Lowest level of a quantum-well structure with 450 meV barriers

In this cross-section the outer rectangles reach to infinity. The inner columns are 8, 4 and 8 nm wide, and the inner rows, from the top, 8 and 5 nm high.

  1    2   [3]  [4]   5
  6   [7]  [8]  [9]  10
 11  [12] [13] [14] [15]
 16  [17] [18]  19   20

Brackets mark the well material, with V = 0 and effective mass m = 0.025. Elsewhere V = 450 meV and m = 0.067. Bound the lowest level E of −∇·c∇ + V in the plane, where c = (38.1/m) meV·nm², and its binding energy below the continuum of the quantum wells. Where is the coarse lower bound's slack?

Bounds, including those on the binding energy, are rounded outwards (lower ones down, upper ones up). Gaps and binding energies come from the printed bounds.

In meV and nm, c = 1524 in the well and 568.7 outside. Motion along any one column or row costs at least that line's one-dimensional lowest level ε.

line | well widths | ε ≥
column 1, 6, 11, 16 | no well | 450
column 2, 7, 12, 17 | unbounded | 0
column 3, 8, 13, 18 | unbounded | 0
column 4, 9, 14, 19 | unbounded | 0
column 5, 10, 15, 20 | 5 nm | 136.2
row 1, 2, 3, 4, 5 | 12 nm | 47.4
row 6, 7, 8, 9, 10 | 20 nm | 22.3
row 11, 12, 13, 14, 15 | unbounded | 0
row 16, 17, 18, 19, 20 | 12 nm | 47.4

The outermost lines put the continuum's edge between 47.452 and 47.453. With ε as the potential along the other axis, and the smaller c throughout, the adiabatic bound is E ≥ 10.4 by columns and 24.6 by rows. Hard walls around a 12 nm strip give E ≤ 1524×π²/144 ≤ 104.5, too high to show binding.

Hersch's method gives each shared border its own number p, and adds p∫ψ² over that border to the energy on one side and −p∫ψ² on the other, which changes nothing in total. Each rectangle then separates into intervals with these Robin coefficients at their ends (c∂ψ/∂n + pψ = 0), and E is at least the lowest rectangle's level. The table gives each interval's two coefficients and its ground state, with rounded constants and coordinates measured within the rectangle, and adds up the exact levels, each rounded down.

rectangle | x ends: ground state | y ends: ground state | level ≥
1 | (open, −20): exp(0.0352x) | (−480, open): exp(−0.844y) | 450 − 0.8 − 405.2 = 44.0
2 | (20, −390): cosh(0.686x + 0.051) | (−280, open): exp(−0.492y) | 450 − 267.5 − 137.9 = 44.6
3 | (390, −70): cos(0.178x − 0.96) | (−110, open): exp(−0.0722y) | 48.1 − 8.0 = 40.1
4 | (70, 480): sin(0.168(8−x) + 0.49) | (−80, open): exp(−0.0525y) | 43.1 − 4.2 = 38.9
5 | (−480, open): exp(−0.844x) | (−10, open): exp(−0.0176y) | 450 − 405.2 − 0.2 = 44.6
6 | (open, −490): exp(0.862x) | (10, 480): sin(0.182(8−y) + 0.21) | 450 − 422.3 + 18.8 = 46.5
7 | (490, −80): sin(0.0979x + 0.30) | (10, 280): cos(0.127y − 0.052) | 14.5 + 24.6 = 39.1
8 | (80, 20): cos(0.125x − 0.40) | (30, 110): cos(0.101y − 0.19) | 23.9 + 15.6 = 39.5
9 | (−20, 460): sin(0.132(8−x) + 0.41) | (40, 80): cos(0.0960y − 0.27) | 26.6 + 14.0 = 40.6
10 | (−460, open): exp(−0.809x) | (−140, 10): cosh(0.254(8−y) + 0.069) | 450 − 372.2 − 36.7 = 41.1
11 | (open, −480): exp(0.844x) | (20, −10): cos(0.0531y − 0.59) | 450 − 405.2 + 1.6 = 46.4
12 | (480, −20): sin(0.134x + 0.40) | (80, −10): cos(0.0906y − 0.53) | 27.3 + 12.5 = 39.8
13 | (20, 90): cos(0.131x − 0.10) | (110, −30): cos(0.0913y − 0.67) | 26.1 + 12.7 = 38.8
14 | (−90, 290): sin(0.0617(8−x) + 0.31) | (290, −40): cos(0.147y − 0.91) | 5.8 + 33.0 = 38.8
15 | (−290, open): exp(−0.190x) | (480, 140): cos(0.250y − 0.90) | −55.2 + 95.4 = 40.2
16 | (open, −480): exp(0.844x) | (open, −20): exp(0.0352y) | 450 − 405.2 − 0.8 = 44.0
17 | (480, 70): sin(0.168x + 0.49) | (open, −80): exp(0.0525y) | 43.1 − 4.2 = 38.9
18 | (−70, 380): cos(0.175x + 0.26) | (open, −110): exp(0.0722y) | 46.8 − 8.0 = 38.8
19 | (−380, 0): cosh(0.668(8−x)) | (open, −290): exp(0.510y) | 450 − 254.0 − 147.9 = 48.1
20 | (0, open): 1 | (open, −480): exp(0.844y) | 450 − 405.2 = 44.8

Hence E ≥ 38.8, set by rectangles 13, 14 and 18. Subdividing tightens this. Each row below uses the optimal p on its grid for the lower bound, and Rayleigh–Ritz with piecewise biquadratic functions for the upper one. Those end in exponential tails.

parts per inner side | per open side | numbers p | lower | upper | gap/binding | time
1 | 1 | 31 | 39.61 | 50.01 | 196% | 8 ms
2 | 2 | 142 | 41.57 | 42.81 | 23% | 30 ms
4 | 4 | 604 | 41.97 | 42.20 | 4.3% | 90 ms
8 | 8 | 2488 | 42.090 | 42.140 | 0.94% | 0.5 s
16 | 17 | 10676 | 42.123 | 42.136 | 0.24% | 3.8 s

It binds by 5.316 to 5.330 meV (the table divides by the first), where the adiabatic bound allows 22.9 and the certificate 8.7.

With undivided rectangles, the best p makes all 20 levels equal, and their Lagrange multipliers act as probabilities. On the best trial state the 20 inequalities have a total slack of 42.136 − 39.61 ≈ 2.5. The shares, uncertified, are:

rectangle | multiplier | trial probability | slack
4 | 14.4% | 14.4% | 1.4%
9 | 13.7% | 14.3% | 1.4%
17 | 14.6% | 14.2% | 1.8%
8 | 10.7% | 11.0% | 4.0%
7 | 10.4% | 10.2% | 5.7%
12 | 8.0% | 8.6% | 0.8%
13 | 6.2% | 6.3% | 2.4%
3 | 6.3% | 6.2% | 3.9%
18 | 6.5% | 6.2% | 4.3%
14 | 6.1% | 5.6% | 4.8%
19 | 0.6% | 0.7% | 32.9%
2 | 0.6% | 0.7% | 30.1%
15 | 0.6% | 0.4% | 1.5%
10 | 0.3% | 0.3% | 4.2%
the other six together | 1.0% | 0.9% | 0.8%